Which orbitals give the best lower bound from a few operators: the π electrons of glyoxylic acid with the three bonds at C2 in one plane

Glyoxylic acid (C₂H₂O₃, SMILES O=CC(=O)O, with its heavy atoms numbered from the left), with the three bonds at C2 in one plane. Bond lengths in Å: O1–C2 1.19; C3–O4 1.20. We keep 6 electrons in 5 localized RHF/6-31G orbitals, and freeze the other 32. Filled in the mean field: 1 = p(O5), 2 = π(C3–O4), 3 = π(O1–C2). Empty: 4 = π*(O1–C2), 5 = π*(C3–O4).

Let a_p and b_p remove an up and a down electron from orbital p, and E_pq = a_p†a_q + b_p†b_q. Then H = Σ h_pq E_pq + ½ Σ (pq|rs) (E_pq E_rs − δ_qr E_ps) is defined by these rounded integrals, with h_pq = h_qp and (pq|rs) = (qp|rs) = (rs|pq). Any others are set to zero. That can drop small repulsion integrals, apart from their mean field, which we add to h. With that and the rounding, this H is only a model of the active space. Energies are in millihartree.
h11 = −2254, h22 = −2088, h33 = −1917, h44 = −1576, h55 = −1803, h12 = −82, h13 = −21, h14 = −5, h15 = 14, h23 = −37, h24 = −10, h25 = −73, h34 = 9, h35 = −34, h45 = 65
(11|11) = 716, (11|22) = 272, (11|33) = 200, (11|44) = 207, (11|55) = 369, (22|22) = 589, (22|33) = 194, (22|44) = 217, (22|55) = 509, (33|33) = 558, (33|44) = 536, (33|55) = 226, (44|44) = 566, (44|55) = 252, (55|55) = 547
(12|12) = 9, (15|15) = 57, (23|23) = 3, (24|24) = 6, (25|25) = 150, (34|34) = 171, (35|35) = 6, (45|45) = 4
(11|14) = 10, (11|15) = −119, (11|23) = 7, (11|24) = 7, (11|25) = 58, (11|34) = −12, (11|35) = 14, (11|45) = 6, (22|12) = −15, (22|13) = 7, (22|14) = 2, (22|15) = 61, (22|24) = 34, (22|25) = −99, (22|34) = −34, (22|35) = 27, (22|45) = −2, (33|12) = 9, (33|13) = −8, (33|14) = −8, (33|15) = 9, (33|23) = −9, (33|24) = −27, (33|25) = 33, (33|34) = 82, (33|35) = −32, (44|12) = 11, (44|13) = −6, (44|14) = −7, (44|15) = 14, (44|23) = −2, (44|24) = −27, (44|25) = 36, (44|34) = 10, (44|35) = −29, (44|45) = 7, (55|12) = 10, (55|13) = 8, (55|14) = 5, (55|15) = 46, (55|23) = 9, (55|24) = 26, (55|25) = 18, (55|34) = −38, (55|35) = 29, (55|45) = 10
(12|15) = 7, (12|23) = 3, (12|24) = −2, (12|25) = 34, (12|34) = −2, (12|45) = 4, (13|15) = 3, (13|34) = −6, (13|35) = 2, (14|25) = 4, (14|34) = −5, (15|24) = 5, (15|25) = −4, (15|34) = −7, (15|35) = 4, (15|45) = 2, (23|25) = 12, (23|34) = −16, (23|35) = 2, (23|45) = 2, (24|25) = −10, (24|34) = −5, (24|35) = 4, (25|34) = −5, (25|45) = 14, (34|35) = −10, (34|45) = −17

E₀ is the lowest energy of this finite-basis H for 6 electrons with total spin 0. ⟨H⟩ is linear in the moments γ_pq = ⟨E_pq⟩ and Γ(pq|rs) = ⟨E_pq E_rs⟩ − δ_qr γ_ps, the spin-free one- and two-electron reduced density matrices (RDMs). As H is real, we can take the state to be real, with γ_pq = γ_qp and Γ(pq|rs) = Γ(rs|pq) = Γ(qp|sr). Minimizing ⟨H⟩ over all values of the moments that meet a chosen set of necessary conditions is a semidefinite program, and gives a lower bound (the variational 2-RDM method, or bootstrap).

Our operators are the excitations E_pq, the triplet excitations M_pq = √6 b_p†a_q, the singlet pairs S_pq = b_q a_p + b_p a_q, the triplet pairs T_pq = √6 a_q a_p, the hole pairs S† and T†, and c_p = √2 a_p and c†. The square roots only clear fractions. Averaging a state over all directions of its spin leaves γ and Γ unchanged, so we always do so, for trial states too. Then γ and Γ determine the averages of our operators' products. Normal ordering gives
⟨E_pq†E_rs⟩ = δ_pr γ_qs + Γ(qp|rs)
⟨M_pq†M_rs⟩ = 3δ_pr γ_qs − Γ(qp|rs) − 2Γ(qs|rp)
⟨S_pq†S_rs⟩ = Γ(pr|qs) + Γ(ps|qr)

The N-representability conditions that we impose are:
- Sum rules, two for the number of electrons and one for the total spin: Σ γ_pp = 6, Σ_r Γ(pq|rr) = 5γ_pq and Σ_r Γ(pr|rq) = −γ_pq.
- Box bounds: 0 ≤ γ_pp ≤ 2, 0 ≤ Γ(pp|qq) ≤ 4, and any other γ is within ±1 and Γ within ±2.
- ⟨A†A⟩ ≥ 0 for each single operator A above.
- The square O†O has ⟨O†O⟩ ≥ 0 for every real combination O of the operators in a chosen basis, so that their moment matrix ⟨A†B⟩ is positive semidefinite. It has a block for each type of operator, and the constant 1 counts as type E. Complete blocks give the P (S, T), Q (S†, T†) and G (E, M) conditions.

This H is small enough to diagonalize, so we do that first. To make a trial state, we take the main kets of the exact lowest state, and optimize and round their amplitudes. This trial state, which we don't normalize, gives an upper bound. In its kets, pq creates the singlet pair a_p†b_q† + a_q†b_p†, and pp creates a_p†b_p†.
ψ = 500|11 22 33⟩ − 107|11 22 44⟩ − 84|11 33 55⟩ − 19|22 33 55⟩ + 17|11 44 55⟩ + 16|11 25 33⟩ + 14|11 22 45⟩ − 12|11 22 34⟩ + 12|11 33 45⟩ − 9|12 33 55⟩ − 6|11 23 44⟩ − 6|11 24 35⟩ + 4|12 33 45⟩ − 4|13 22 44⟩ + 4|22 44 55⟩ − 3|11 22 55⟩ − 3|11 25 44⟩ − 3|11 33 44⟩ + 3|11 35 44⟩ − 2|11 23 55⟩ − 2|11 24 55⟩ − 2|11 25 34⟩ + 2|11 34 55⟩ + 2|13 22 55⟩ + 2|15 22 34⟩ + |12 44 55⟩
Its energy is U ≈ −8080.718, and its correlation energy, counted from its first ket, is 66. The orbitals hold 2.00, 1.94, 1.91, 0.09 and 0.06 electrons. By the gap we mean U minus the lower bound, and by a gain or loss a rise or fall of the lower bound. We also solve with complete blocks beforehand, and use that bound and E₀ to judge our progress and decide when to stop.

We start with these operators in the basis:
Complete blocks: S†, T†
The bound is then −8184.0.

A complete block is the same condition in any orbitals, but a few operators are not, and nor are the box bounds. We add up to 16 operators in these orbitals, and then start again in delocalized orbitals that span the same space. To set that budget, we made a first run in each set of orbitals, not shown here. Each could go past 8 operators while its gap was still large, but had to stop once it had 20 or more. They added 16 and 20 respectively. We took the smallest number, but at least 8. At each step we look for single operators or small groups that would rule out the current minimizer, and shortlist them, mainly by cheap estimates that use ψ. We try each candidate by solving again, and keep the one that raises the bound most per operator. Those that we show or work through are picked afterwards: the winner, and a sample that favours large gains and violations. Choices are made before rounding, and ties or very near ties are broken arbitrarily. Gains, losses and computed bounds follow from the rounded gaps, so a very small gain or loss shows as zero. Moments, matrix entries, weights and other diagnostics are each rounded from unrounded values, so they can disagree in the last digits, or show as zero when small. Numbers are computed in floating point unless they are called proved. Proved bounds are rounded outwards, and the windows between them come from the printed numbers, as do percentages. By the minimizer we mean the optimal moments, taken near their analytic centre if they aren't unique.

The dual solution is a certificate: it writes ⟨H⟩ as the bound plus nonnegative terms, such as weighted squares. A term's slack is its value in ψ, so the slacks add up to the gap and show where the bound, or ψ, falls short. In a tight certificate, an operator's square can therefore have a large weight only if the operator nearly annihilates ψ. A certificate's split into squares isn't unique, so squares that we quote in different places can come from different splits. If a square averages to −v at the minimizer, forcing it up to zero should raise the bound by about kv²/2, where k is its stiffness. A new operator often gains more than that, since it allows other squares too. One extra solve gives the stiffness of every square: 1/k = gᵀ(∇²Φ)⁻¹g, where g is the gradient of that average with respect to the independent moments, and Φ = −μ Σ log det is the interior-point solver's barrier, summed over the blocks and scalar inequalities, at the central path's point with μ = gap/200.

Step 1. The gap is 103.3. We try 22 candidates, and show 13.
Slack in each block or other part of the certificate, leaving out any that rounds to zero: box bounds 9, single operators 9, S† 64, T† 21.
Terms with most slack, taking at most one from each block: the square of S34† − 0.9 S25† − 0.55 S45† + 0.55 S35† + … with weight 49 has 31; the square of T25† + 0.94 T15† + 0.54 T34† − 0.5 T23† + … with weight 21 has 15.
(a) The minimizer has Γ(45|55) = −1.03 (−0.01 in ψ; coefficient 20 in ⟨H⟩, counting every term with this moment), Γ(45|45) = −1.47 (0.00 in ψ; coefficient 4 in ⟨H⟩), γ44 = 0.19, γ45 = −0.10, γ55 = 0.21, Γ(45|54) = 0.04 and Γ(55|55) = 0. For O = E45 + E54 + 0.9 E55,
⟨O†O⟩ = [γ55 + Γ(45|54)] + [γ44 + Γ(45|54)] + 0.81[γ55 + Γ(55|55)] + 2Γ(45|45) + 1.8Γ(45|55) + 1.8[γ45 + Γ(45|55)] = 0.25 + 0.23 + 0.17 − 2.94 − 1.85 − 2.03 = −6.17, against 0.20 in ψ.
Adding E45, E54 and E55 would give the enlarged matrix the lowest eigenvalue −2.2, whose eigenvector's square has stiffness 4.8, which suggests a gain of 12. They gain 8.5.
(b) The minimizer has Γ(35|44) = 0.33 (0.00 in ψ; coefficient −58 in ⟨H⟩), Γ(34|45) = 0.26 (0.00 in ψ; coefficient −34 in ⟨H⟩), Γ(33|44) = 0.04, Γ(34|43) = −0.02 and Γ(44|55) = 0.24. For O = S34 − 0.8 S45,
⟨O†O⟩ = [Γ(33|44) + Γ(34|43)] + 0.64[Γ(44|55) + Γ(45|54)] − 1.6[Γ(34|45) + Γ(35|44)] = 0.02 + 0.18 − 0.94 = −0.74, against 0.012 in ψ.
Adding S34 and S45 would give eigenvalue −0.46 and stiffness 150, so we expect 16. They gain 15.3.
(c) The minimizer has Γ(44|44) = 0. For O = S44 + S55,
⟨O†O⟩ = 2Γ(44|44) + 2Γ(55|55) + 4Γ(45|45) = 0.00 + 0.00 − 5.88 = −5.88, against 0.31 in ψ.
Adding S44 and S55 would give eigenvalue −2.9 and stiffness 1.0, so we expect 4.2. They gain 2.8.
Gains from other candidates: E34, E45 and E55 → 9.4; E34, E54 and E55 → 9.3; E43, E45 and E55 → 5.5; E54 and E55 → 5.7; M34 and M54 → 13.1; M35 and M45 → 14.8; M45 and M54 → 2.8; M45 and M55 → 6.2; S33 and S44 → 11.1; S44 and S45 → 5.5.
We keep S34 and S45. Since S45 takes an electron from the nearly empty π*(C3–O4), it nearly annihilates ψ, and its square averages to only 0.0084 there. The new certificate has S45 in the square of S34 − 0.36 S45, with weight 78, and its cross terms with S45 supply −56 of the coefficient −58 of Γ(35|44) in ⟨H⟩.

Step 2. The gap is 88.0. We try 23 candidates, and show 10.
(a) The minimizer has Γ(34|55) = 0.24 (0.00 in ψ; coefficient −76 in ⟨H⟩), Γ(44|55) = 0.22 (0.01 in ψ), Γ(33|55) = 0.30 (0.12 in ψ), γ55 = 0.18, Γ(35|53) = −0.09, Γ(35|54) = 0.11 and Γ(45|54) = 0.10. For O = M35 + M45,
⟨O†O⟩ = [3γ55 − 2Γ(33|55) − Γ(35|53)] + [3γ55 − 2Γ(44|55) − Γ(45|54)] − 2[2Γ(34|55) + Γ(35|54)] = 0.03 + 0.00 − 1.18 = −1.15, against 0.19 in ψ.
Adding M35 and M45 would give eigenvalue −0.58 and stiffness 98, so we expect 16. They gain 14.5.
(b) The minimizer has Γ(34|55) = 0.24 (0.00 in ψ; coefficient −76 in ⟨H⟩) and Γ(33|45) = −0.17 (−0.02 in ψ; coefficient 0 in ⟨H⟩). For A = S35, B = S34 and C = S45,
⟨A†A⟩ = Γ(33|55) + Γ(35|53) = 0.21
⟨A†B⟩ = Γ(33|45) + Γ(34|53) = −0.10, ⟨B†B⟩ = Γ(33|44) + Γ(34|43) = 0.04
⟨A†C⟩ = Γ(34|55) + Γ(35|54) = 0.35, ⟨B†C⟩ = Γ(34|45) + Γ(35|44) = 0.12, ⟨C†C⟩ = Γ(44|55) + Γ(45|54) = 0.32
So O = A + 0.9B − 0.9C has ⟨O†O⟩ = −0.50, against 0.061 in ψ.
Adding S35 would give eigenvalue −0.19 and stiffness 620, so we expect 11. It gains 11.5.
(c) The minimizer has Γ(34|44) = −0.19 (0.01 in ψ; coefficient 20 in ⟨H⟩), Γ(33|44) = 0.09, Γ(34|43) = −0.05 and Γ(44|44) = 0. For O = S44 + 0.9 S34,
⟨O†O⟩ = 2Γ(44|44) + 0.81[Γ(33|44) + Γ(34|43)] + 3.6Γ(34|44) = 0.00 + 0.03 − 0.68 = −0.65, against 0.21 in ψ.
Adding S44 would give eigenvalue −0.37 and stiffness 130, so we expect 8.9. It gains 14.6.
Gains from other candidates: E34, E43 and E44 → 8.0; E34, E44 and E55 → 14.5; M24, M42 and M44 → 4.3; M24 and M55 → 4.1; M45 and M54 → 0.9; S25 → 8.4; S44 and S55 → 16.7.
We keep S44, which takes a singlet pair from π*(O1–C2). Since S44 takes an electron from the nearly empty π*(O1–C2), it nearly annihilates ψ, and its square averages to only 0.18 there. The new certificate has S44 in the square of S44 + 0.4 S34 + 0.03 S45, with weight 67, and its cross terms with S44 supply 7.1 of the coefficient 14 of Γ(44|45) in ⟨H⟩.

Step 3. The gap is 73.4. We try 22 candidates, and show 10.
Terms with most slack: the square of S33† − 0.72 S24† − 0.7 S34† + 0.57 S44† + … with weight 35 has 19; the square of S44 + 0.6 S34 − 0.06 S45 with weight 65 has 13.
(a) The minimizer has Γ(45|45) = −1.59 (0.00 in ψ; coefficient 4 in ⟨H⟩), Γ(44|44) = 0.01 and Γ(55|55) = 0. For O = S44 + S55,
⟨O†O⟩ = 2Γ(44|44) + 2Γ(55|55) + 4Γ(45|45) = 0.02 + 0.00 − 6.36 = −6.34, against 0.31 in ψ.
Adding S55 would give eigenvalue −3.2 and stiffness 0.49, so we expect 2.5. It gains 2.1.
(b) The minimizer has Γ(24|55) = −0.24 (0.00 in ψ; coefficient 52 in ⟨H⟩), Γ(44|55) = 0.22 (0.01 in ψ), Γ(24|44) = 0.13 (0.00 in ψ; coefficient −54 in ⟨H⟩), γ44 = 0.22, γ55 = 0.17 and Γ(24|42) = −0.09. For O = E24 + E55 − 0.8 E44,
⟨O†O⟩ = [γ44 + Γ(24|42)] + [γ55 + Γ(55|55)] + 0.64[γ44 + Γ(44|44)] + 2Γ(24|55) − 1.6Γ(24|44) − 1.6Γ(44|55) = 0.13 + 0.17 + 0.15 − 0.48 − 0.21 − 0.35 = −0.59, against 0.23 in ψ.
Adding E24, E44 and E55 would give eigenvalue −0.22 and stiffness 340, so we expect 8.2. They gain 10.5.
(c) The minimizer has Γ(34|34) = −0.51 (−0.41 in ψ; coefficient 171 in ⟨H⟩) and Γ(33|33) = 1.78. For O = S44 + 0.3 S33,
⟨O†O⟩ = 2Γ(44|44) + 0.18Γ(33|33) + 1.2Γ(34|34) = 0.02 + 0.32 − 0.61 = −0.27, against 0.031 in ψ.
Adding S33 would give eigenvalue −0.32 and stiffness 330, so we expect 17. It gains 21.5.
Gains from other candidates: E45 and E54 → 1.0; M25, M35 and M45 → 13.1; M25 and M45 → 10.6; M45 and M54 → 1.4; S14 → 1.7; S15 → 0.6; S22 → 1.0.
We keep S33, which takes a singlet pair from π(O1–C2). To see why S44 and S33 go together, note that S44|11 22 44⟩ = S33|11 22 33⟩. These kets have amplitudes −107 and 500 in ψ, so they cancel in S44 + 0.21 S33. Its square averages to 0.0023 in ψ, against 0.18 for S44 alone. The new certificate has S33 in the square of S44 + 0.34 S34 + 0.19 S33 − 0.07 S45, with weight 103, and its cross terms with S33 supply 80 of the coefficient 171 of Γ(34|34) in ⟨H⟩.

Step 4. The gap is 51.9. We try 22 candidates, and show 11.
Slack by part: box bounds 2, single operators 3, S 1, S† 36, T† 10.
Terms with most slack: the square of S22† + 0.5 S24† + 0.46 S25† + 0.44 S15† + … with weight 57 has 16; the square of T23† + 0.84 T24† + 0.61 T13† − 0.53 T25† + … with weight 17 has 6.
(a) The minimizer has Γ(45|45) = −1.54 (0.00 in ψ; coefficient 4 in ⟨H⟩), Γ(44|44) = 0.06 and Γ(55|55) = 0. For O = S44 + S55,
⟨O†O⟩ = 2Γ(44|44) + 2Γ(55|55) + 4Γ(45|45) = 0.12 + 0.00 − 6.16 = −6.04, against 0.31 in ψ.
Adding S55 would give eigenvalue −3.0 and stiffness 0.53, so we expect 2.4. It gains 2.6.
(b) The minimizer has γ44 = 0.18, γ55 = 0.14 and Γ(45|54) = −0.02. For O = E45 + E54,
⟨O†O⟩ = [γ55 + Γ(45|54)] + [γ44 + Γ(45|54)] + 2Γ(45|45) = 0.12 + 0.16 − 3.08 = −2.80, against 0.17 in ψ.
Adding E45 and E54 would give eigenvalue −1.4 and stiffness 2.0, so we expect 2.0. They gain 1.4.
(c) The minimizer has Γ(24|55) = −0.21 (0.00 in ψ; coefficient 52 in ⟨H⟩), Γ(25|54) = −0.18 (0.00 in ψ; coefficient 28 in ⟨H⟩), Γ(22|55) = 0.04, Γ(25|52) = −0.02 and Γ(44|55) = 0.21. For O = S25 + 0.8 S45,
⟨O†O⟩ = [Γ(22|55) + Γ(25|52)] + 0.64[Γ(44|55) + Γ(45|54)] + 1.6[Γ(24|55) + Γ(25|54)] = 0.02 + 0.12 − 0.62 = −0.48, against 0.018 in ψ.
Adding S25 would give eigenvalue −0.35 and stiffness 68, so we expect 4.2. It gains 11.8.
Gains from other candidates: M15 and M55 → 1.8; M24, M42 and M44 → 2.7; M24 and M55 → 2.5; M25 and M45 → 9.6; M45 and M54 → 1.6; S14 → 1.3; S15 → 0.5; S35 → 3.4.
We keep S25, which takes a singlet pair from π(C3–O4) and π*(C3–O4). The new certificate has S25 in the square of S34 − 0.83 S25 − 0.56 S45 + 0.04 S33 + …, with weight 61.

Step 5. The gap is 40.1. We try 22 candidates, and show 7.
The off-diagonal moments that lower the minimizer's energy most, relative to ψ, are Γ(22|25) = 0.22 (0.06 in ψ; coefficient −198 in ⟨H⟩), Γ(25|25) = −0.51 (−0.32 in ψ; coefficient 150 in ⟨H⟩) and γ25 = 0.17 (0.05 in ψ; coefficient −146 in ⟨H⟩).
add | lowest eigenvector of the enlarged matrix | eigenvalue −v | eigenvector's square in ψ | k | kv²/2 | gain
E15, E44, E55 | 0.7 E15 + 0.6 E55 − 0.5 E44 | −0.14 | 0.078 | 350 | 3.4 | 3.2
M14, M54 | 0.7 M14 + 0.7 M54 | −0.26 | 0.12 | 73 | 2.5 | 2.3
M34, M45, M54 | 0.7 M45 − 0.5 M54 + 0.4 M34 | −1.3 | 0.22 | 0.83 | 0.7 | 2.0
S14 | 0.5 S14 − 0.5 S45 − 0.5 S44 + 0.3 S34 + … | −0.071 | 0.032 | 240 | 0.6 | 2.1
S24 | 0.6 S24 + 0.5 S25 + 0.4 S45 − 0.4 S34 + … | −0.13 | 0.035 | 320 | 2.7 | 3.3
S35 | 0.7 S44 − 0.7 S35 + 0.1 S33 − 0.05 S34 + … | −0.63 | 0.027 | 12 | 2.4 | 4.3
S55 | 0.7 S55 + 0.7 S44 − 0.1 S34 + 0.1 S33 + … | −0.69 | 0.071 | 1.3 | 0.3 | 2.0
We keep S35, which takes a singlet pair from π(O1–C2) and π*(C3–O4).

Step 6. The gap is 35.8. We try 22 candidates, and show 9.
Slack by part: box bounds 3.0, single operators 3.4, S 0.9, S† 20.1, T† 8.4.
Terms with most slack: the square of S22† + 0.38 S11† + 0.38 S15† + 0.36 S55† + … with weight 87 has 11; the square of T23† + 0.79 T13† + 0.39 T34† + 0.34 T25† + … with weight 21 has 5; 51Γ(55|55) has 3.0.
add | eigenvector | −v | in ψ | k | kv²/2 | gain
E15, E55 | 0.9 E15 + 0.5 E55 | −0.051 | 0.037 | 1100 | 1.4 | 1.7
M14, M54 | 0.8 M14 + 0.6 M54 | −0.22 | 0.11 | 76 | 1.8 | 1.9
M15, M44 | 0.8 M15 + 0.6 M44 | −0.17 | 0.011 | 100 | 1.4 | 1.8
M15, M55 | 0.9 M15 − 0.5 M55 | −0.16 | 0.015 | 120 | 1.5 | 1.9
M22, M52 | M22 + 0.1 M52 | −0.076 | 0.046 | 270 | 0.8 | 1.6
M45, M54 | 0.7 M45 − 0.7 M54 | −1.7 | 0.23 | 0.44 | 0.6 | 0.4
S22 | 0.8 S25 + 0.5 S44 + 0.3 S45 − 0.1 S22 + … | −0.060 | 0.043 | 600 | 1.1 | 3.3
S24 | 0.6 S24 + 0.5 S25 + 0.4 S45 − 0.3 S34 + … | −0.11 | 0.033 | 440 | 2.7 | 3.1
S55 | 0.7 S55 + 0.7 S44 + 0.09 S33 + 0.06 S35 + … | −1.1 | 0.08 | 1.1 | 0.7 | 2.7
We keep S22, which takes a singlet pair from π(C3–O4). The new certificate has S22 in the square of S34 − 0.99 S25 − 0.46 S45 + 0.1 S22 + …, with weight 65, and its cross terms with S22 supply −12 of the coefficient −20 of Γ(24|25) in ⟨H⟩.

In tables, O combines the new operators, and perhaps some already in the basis, so that its square has a negative average at the minimizer.

Steps 7 to 12, showing only what we keep:
step | gap | add | O | ⟨O†O⟩ | in ψ | gain
7 | 32.5 | S55 | S55 + 0.9 S44 | −0.87 | 0.27 | 13.1
8 | 19.40 | S15 | S15 + 0.9 S55 | −0.25 | 0.16 | 4.75
9 | 14.65 | S24 | S24 + 0.9 S55 | −0.37 | 0.18 | 2.31
10 | 12.34 | S11 | S55 + 0.2 S22 + 0.07 S11 | −0.013 | 0.013 | 1.02
11 | 11.32 | E25, E34, E43, E52 | E25 − E34 − 0.4 E43 + 0.4 E52 | −0.63 | 0.18 | 3.25
12 | 8.07 | E15 | E15 − 0.9 E34 − 0.3 E43 | −0.11 | 0.028 | 1.42

With 16 operators added, the bound is −8087.37 and the gap is 6.65.

The sum-of-squares certificate for the conditions that we chose, rounded to rational numbers and verified in exact arithmetic, proves E₀ ≥ −8087.37. These are some of its main squares:
weight | operator | slack
143 | S34† + 0.35 S33† − 0.19 S23† − 0.17 S35† + … | 0.1
86 | S55 + 0.2 S35 + 0.18 S22 + 0.18 S15 + … | 0.8
59 | S44 − 0.22 S24 + 0.22 S33 − 0.19 S35 + … | 0.4
Note that S55|11 33 55⟩ = S22|11 22 33⟩. These kets have amplitudes −84 and 500 in ψ, so they cancel in S55 + 0.17 S22. Its square averages to 0.0089 in ψ, against 0.12 for S55 alone.

With the trial state, we have proved −8087.37 ≤ E₀ ≤ −8080.71, a window of 6.66, or 10% of ψ's correlation energy. Our earlier diagonalization gave E₀ ≈ −8080.83, so the lower bound is off by 6.54 and the upper by 0.12.

Now take delocalized orbitals. In terms of the first set of orbitals χ, they are:
1 = p(C3) + p(O4) + p(O5) ≈ 0.71χ1 + 0.64χ2 + 0.31χ3
2 = p(O1) + p(C2) − p(O5) ≈ −0.38χ1 + 0.93χ3
3 = p(C3) + p(O4) − p(O5) ≈ −0.60χ1 + 0.77χ2 − 0.22χ3
4 = p(O1) − p(C2) − p(C3) + p(O4) ≈ 0.76χ4 − 0.65χ5
5 = p(O1) − p(C2) + p(C3) − p(O4) ≈ 0.65χ4 + 0.76χ5
The integrals are rounded afresh, so E₀ may change a little:
h11 = −2250, h22 = −1950, h33 = −2058, h44 = −1737, h55 = −1641, h12 = 83, h13 = 49, h14 = 23, h15 = −39, h23 = −66, h24 = 31, h25 = −19, h34 = 33, h35 = −46, h45 = 122
(11|11) = 430, (11|22) = 267, (11|33) = 408, (11|44) = 320, (11|55) = 358, (22|22) = 485, (22|33) = 234, (22|44) = 386, (22|55) = 349, (33|33) = 461, (33|44) = 314, (33|55) = 339, (44|44) = 396, (44|55) = 396, (55|55) = 428
(12|12) = 59, (13|13) = 153, (14|14) = 50, (15|15) = 54, (23|23) = 45, (24|24) = 97, (25|25) = 64, (34|34) = 67, (35|35) = 59, (45|45) = 149
(11|12) = −67, (11|13) = −35, (11|14) = 2, (11|15) = 7, (11|23) = 56, (11|24) = −34, (11|25) = 3, (11|34) = −13, (11|35) = 33, (11|45) = −88, (22|12) = 60, (22|13) = −49, (22|15) = 8, (22|23) = −50, (22|24) = 69, (22|25) = 30, (22|34) = −49, (22|35) = 10, (22|45) = 125, (33|12) = −59, (33|13) = 34, (33|14) = 41, (33|15) = −28, (33|23) = 45, (33|24) = −28, (33|25) = 7, (33|34) = 48, (33|35) = −27, (33|45) = −108, (44|12) = 35, (44|13) = 29, (44|14) = −19, (44|15) = 18, (44|23) = −30, (44|24) = 15, (44|25) = −6, (44|35) = −5, (44|45) = 28, (55|12) = 15, (55|13) = 36, (55|14) = −39, (55|15) = 33, (55|23) = −13, (55|24) = −18, (55|25) = −29, (55|35) = 13, (55|45) = −16
(12|13) = 41, (12|14) = −14, (12|15) = 10, (12|23) = −50, (12|24) = 28, (12|25) = −7, (12|34) = 8, (12|35) = −21, (12|45) = 62, (13|14) = −9, (13|15) = 13, (13|23) = −42, (13|25) = −24, (13|34) = 80, (13|35) = −67, (13|45) = −46, (14|15) = −36, (14|23) = 9, (14|24) = 25, (14|25) = 33, (14|34) = 18, (14|35) = −29, (14|45) = −2, (15|23) = −12, (15|24) = 21, (15|25) = 6, (15|34) = −25, (15|35) = 21, (15|45) = −19, (23|24) = −33, (23|34) = −9, (23|35) = 23, (23|45) = −46, (24|25) = 68, (24|34) = −19, (24|35) = −22, (24|45) = 31, (25|34) = −21, (25|35) = −9, (34|35) = −53, (34|45) = −32, (35|45) = 4

As before, we first diagonalize H, solve with complete blocks, and make a trial state:
ψ = 200|11 22 33⟩ − 27|11 33 44⟩ − 18|11 22 44⟩ − 17|11 33 45⟩ + 12|11 22 45⟩ − 12|11 33 55⟩ − 11|11 22 55⟩ − 9|22 33 44⟩ − 8|22 33 55⟩ − 7|11 23 44⟩ − 7|13 22 45⟩ + 6|12 33 44⟩ + 6|12 33 45⟩ + 6|22 33 45⟩ − 5|11 23 45⟩ + 5|11 44 55⟩ + 5|13 22 44⟩ + 5|13 22 55⟩ + 4|11 22 35⟩ − 3|11 22 34⟩ − 3|11 24 33⟩ − 3|11 25 33⟩ − 3|14 22 33⟩ + 3|33 44 55⟩ − 2|11 23 55⟩ + 2|12 33 55⟩ − 2|12 44 55⟩ − 2|13 44 55⟩ + 2|15 24 33⟩ + |23 44 55⟩
Its energy is U ≈ −8082.848, and its correlation energy, counted from its first ket, is 65. The orbitals hold 1.98, 1.92, 1.95, 0.10 and 0.05 electrons.

With the same starting basis, the bound is −8512.

Steps 1 to 4, showing only what we keep:
step | gap | add | O | ⟨O†O⟩ | in ψ | gain
1 | 429 | S44, S55 | S44 + S55 | −7.5 | 0.30 | 261
2 | 168.2 | S45 | S45 − S55 | −3.5 | 0.11 | 76.0
3 | 92.2 | S22 | S55 + 0.7 S44 + 0.2 S22 | −0.20 | 0.11 | 10.9
4 | 81.3 | S25, S35 | S44 − 0.9 S35 + 0.8 S25 | −1.2 | 0.20 | 26.3

Step 5. The gap is 55.0. We try 23 candidates, and show 10.
Terms with most slack: the square of S13† + 0.96 S33† + 0.77 S11† + 0.72 S15† + … with weight 41 has 16; the square of S45 − 0.66 S55 − 0.53 S44 − 0.19 S25 + … with weight 62 has 9; the square of T12† − 0.39 T13† + 0.23 T45† − 0.14 T23† + … with weight 25 has 7.
(a) The minimizer has Γ(24|45) = −0.18 (0.00 in ψ; coefficient 62 in ⟨H⟩), Γ(45|54) = −0.16 (0.03 in ψ; coefficient 149 in ⟨H⟩), Γ(22|24) = −0.21 (−0.03 in ψ; coefficient 138 in ⟨H⟩), Γ(22|22) = 1.72, Γ(22|44) = 0.27, Γ(24|25) = −0.14, Γ(24|42) = −0.06, Γ(25|44) = −0.02 and Γ(44|55) = 0.20. For O = S45 + 0.7 S24 + 0.2 S22,
⟨O†O⟩ = [Γ(44|55) + Γ(45|54)] + 0.49[Γ(22|44) + Γ(24|42)] + 0.08Γ(22|22) + 1.4[Γ(24|45) + Γ(25|44)] + 0.8Γ(24|25) + 0.56Γ(22|24) = 0.04 + 0.10 + 0.14 − 0.28 − 0.11 − 0.12 = −0.23, against 0.10 in ψ.
Adding S24 would give eigenvalue −0.28 and stiffness 87, so we expect 3.4. It gains 10.2.
(b) The minimizer has Γ(15|45) = 0.195 (0.00 in ψ; coefficient −38 in ⟨H⟩), Γ(11|44) = 0.38, Γ(14|41) = −0.14 and Γ(55|55) = 0.13. For O = S14 − S55,
⟨O†O⟩ = [Γ(11|44) + Γ(14|41)] + 2Γ(55|55) − 4Γ(15|45) = 0.24 + 0.26 − 0.78 = −0.28, against 0.12 in ψ.
Adding S14 would give eigenvalue −0.22 and stiffness 86, so we expect 2.1. It gains 7.0.
(c) The minimizer has Γ(24|45) = −0.18 (0.00 in ψ; coefficient 62 in ⟨H⟩) and Γ(44|44) = 0.21 (0.07 in ψ). For A = M44, B = M25 and C = M42,
⟨A†A⟩ = 3γ44 − 3Γ(44|44) = 0.16
⟨A†B⟩ = −2Γ(24|45) − Γ(25|44) = 0.38, ⟨B†B⟩ = 3γ55 − 2Γ(22|55) − Γ(25|52) = 0.21
⟨A†C⟩ = 3γ24 − 3Γ(24|44) = −0.45, ⟨B†C⟩ = −3Γ(24|25) = 0.42, ⟨C†C⟩ = 3γ22 − 2Γ(22|44) − Γ(24|42) = 5.01
So O = A − 0.9B + 0.2C has ⟨O†O⟩ = −0.48, against 0.19 in ψ.
Adding M25, M42 and M44 would give eigenvalue −0.27 and stiffness 94, so we expect 3.4. They gain 4.3.
Gains from other candidates: E24, E45 and E54 → 5.9; M14, M44 and M55 → 2.6; M15, M24 and M54 → 1.6; M25, M35 and M44 → 3.5; M25, M44 and M55 → 5.6; S12 → 2.2; S33 → 8.0.
We keep S24.

Step 6. The gap is 44.8. We try 22 candidates, and show 8.
(a) The minimizer has Γ(15|45) = 0.19 (0.00 in ψ; coefficient −38 in ⟨H⟩). For A = M15, B = M54 and C = M43,
⟨A†A⟩ = 3γ55 − 2Γ(11|55) − Γ(15|51) = 0.17
⟨A†B⟩ = −3Γ(15|45) = −0.57, ⟨B†B⟩ = 3γ44 − 2Γ(44|55) − Γ(45|54) = 0.31
⟨A†C⟩ = −2Γ(14|35) − Γ(15|34) = −0.56, ⟨B†C⟩ = −3Γ(34|54) = −0.12, ⟨C†C⟩ = 3γ33 − 2Γ(33|44) − Γ(34|43) = 5.49
So O = A + 0.8B + 0.1C has ⟨O†O⟩ = −0.62, against 0.16 in ψ.
Adding M15, M43 and M54 would give eigenvalue −0.37 and stiffness 28, so we expect 1.9. They gain 2.5.
(b) The minimizer has Γ(15|45) = 0.19 (0.00 in ψ; coefficient −38 in ⟨H⟩), Γ(11|44) = 0.21, Γ(14|41) = −0.07 and Γ(55|55) = 0.12. For O = S14 − 0.9 S55,
⟨O†O⟩ = [Γ(11|44) + Γ(14|41)] + 1.62Γ(55|55) − 3.6Γ(15|45) = 0.14 + 0.19 − 0.68 = −0.35, against 0.11 in ψ.
Adding S14 would give eigenvalue −0.23 and stiffness 86, so we expect 2.3. It gains 6.6.
Gains from other candidates: E14, E52 and E53 → 2.7; E15 and E54 → 2.0; M14, M35 and M55 → 4.0; M14, M44 and M55 → 3.1; M15 and M54 → 1.8; S33 → 6.2.
We keep S14.

Step 7. The gap is 38.2. We try 22 candidates, and show 9.
Terms with most slack: the square of S13† + 0.88 S33† + 0.85 S11† + 0.7 S15† + … with weight 49 has 10; the square of S45 − 0.95 S55 − 0.77 S44 + 0.36 S35 + … with weight 27 has 6.
Off the diagonal, the energy is lowered most by Γ(14|25) = −0.49 (−0.08 in ψ; coefficient 66 in ⟨H⟩), Γ(45|54) = −0.11 (0.03 in ψ; coefficient 149 in ⟨H⟩) and Γ(45|45) = −0.10 (0.03 in ψ; coefficient 149 in ⟨H⟩).
add | eigenvector | −v | in ψ | k | kv²/2 | gain
E14, E52, E53 | E14 + 0.2 E52 − 0.2 E53 | −0.12 | 0.12 | 530 | 3.8 | 3.7
E45, E54 | 0.8 E45 + 0.6 E54 | −0.076 | 0.13 | 380 | 1.1 | 1.3
M13, M22, M31 | 0.7 M13 + 0.6 M31 − 0.5 M22 | −0.11 | 0.008 | 210 | 1.3 | 2.3
S11, S13, S33 | 0.6 S55 + 0.5 S44 − 0.5 S45 − 0.2 S35 + … | −0.22 | 0.031 | 710 | 17 | 17.1
S11, S33 | 0.6 S55 + 0.6 S44 − 0.4 S45 − 0.2 S35 + … | −0.17 | 0.046 | 770 | 11 | 11.1
S13 | 0.7 S45 − 0.6 S55 − 0.4 S44 − 0.2 S13 + … | −0.053 | 0.071 | 1800 | 2.5 | 3.3
S15 | 0.6 S45 − 0.6 S15 − 0.4 S55 − 0.2 S35 + … | −0.092 | 0.046 | 220 | 0.9 | 2.5
S23 | 0.6 S45 + 0.6 S44 + 0.5 S55 − 0.1 S23 + … | −0.037 | 0.028 | 820 | 0.6 | 1.7
S33 | 0.6 S55 + 0.6 S44 − 0.5 S45 + 0.2 S33 + … | −0.11 | 0.049 | 750 | 4.5 | 6.2
We keep S33. The new certificate has S33 in the square of S45 − 0.82 S55 − 0.81 S44 − 0.19 S33 + …, with weight 31, and its cross terms with S33 supply 19 of the coefficient 67 of Γ(34|34) in ⟨H⟩.

Steps 8 to 11, showing only what we keep:
step | gap | add | O | ⟨O†O⟩ | in ψ | gain
8 | 32.0 | S11, S13 | S45 − 0.8 S55 − 0.5 S44 − 0.2 S11 − 0.2 S13 | −0.16 | 0.15 | 10.9
9 | 21.11 | S12, S23 | S45 + 0.6 S44 + 0.2 S12 + 0.2 S22 − 0.1 S23 | −0.077 | 0.035 | 6.93
10 | 14.18 | E14, E52 | E14 + 0.2 E52 | −0.037 | 0.061 | 1.64
11 | 12.54 | E53 | E14 + 0.1 E52 − 0.1 E53 | −0.034 | 0.024 | 1.49

With 16 operators added, the bound is −8093.90 and the gap is 11.05.

The sum-of-squares certificate for the conditions that we chose, rounded to rational numbers and verified in exact arithmetic, proves E₀ ≥ −8093.91. These are some of its main squares:
weight | operator | slack
179 | S45 − 0.1 S55 + 0.09 S22 − 0.08 S13 + … | 0.4
121 | S24† + 0.44 S25† + 0.41 S22† + 0.28 S12† + … | 0.5
52 | S55 + 0.74 S44 + 0.23 S35 + 0.18 S22 + … | 0.7
Note that S45|11 33 45⟩ = S22|11 22 33⟩. These kets have amplitudes −17 and 200 in ψ, so they cancel in S45 + 0.085 S22. Its square averages to 0.037 in ψ, against 0.064 for S45 alone.

With the trial state, we have proved −8093.91 ≤ E₀ ≤ −8082.84, a window of 11.07, or 17% of ψ's correlation energy. Our earlier diagonalization gave E₀ ≈ −8083.43, so the lower bound is off by 10.48 and the upper by 0.59.

Each set of orbitals has its own trial state, and complete blocks would leave them gaps of 0.614 and 1.140. So to compare them, we give how far each gap is above that:
operators added, at most | localized orbitals | delocalized orbitals
0 | 102.7 | 428
3 | 72.8 | 91.1
6 | 35.2 | 53.9
10 | 11.73 | 30.9
13 | 10.71 | 13.04
16 | 6.04 | 9.91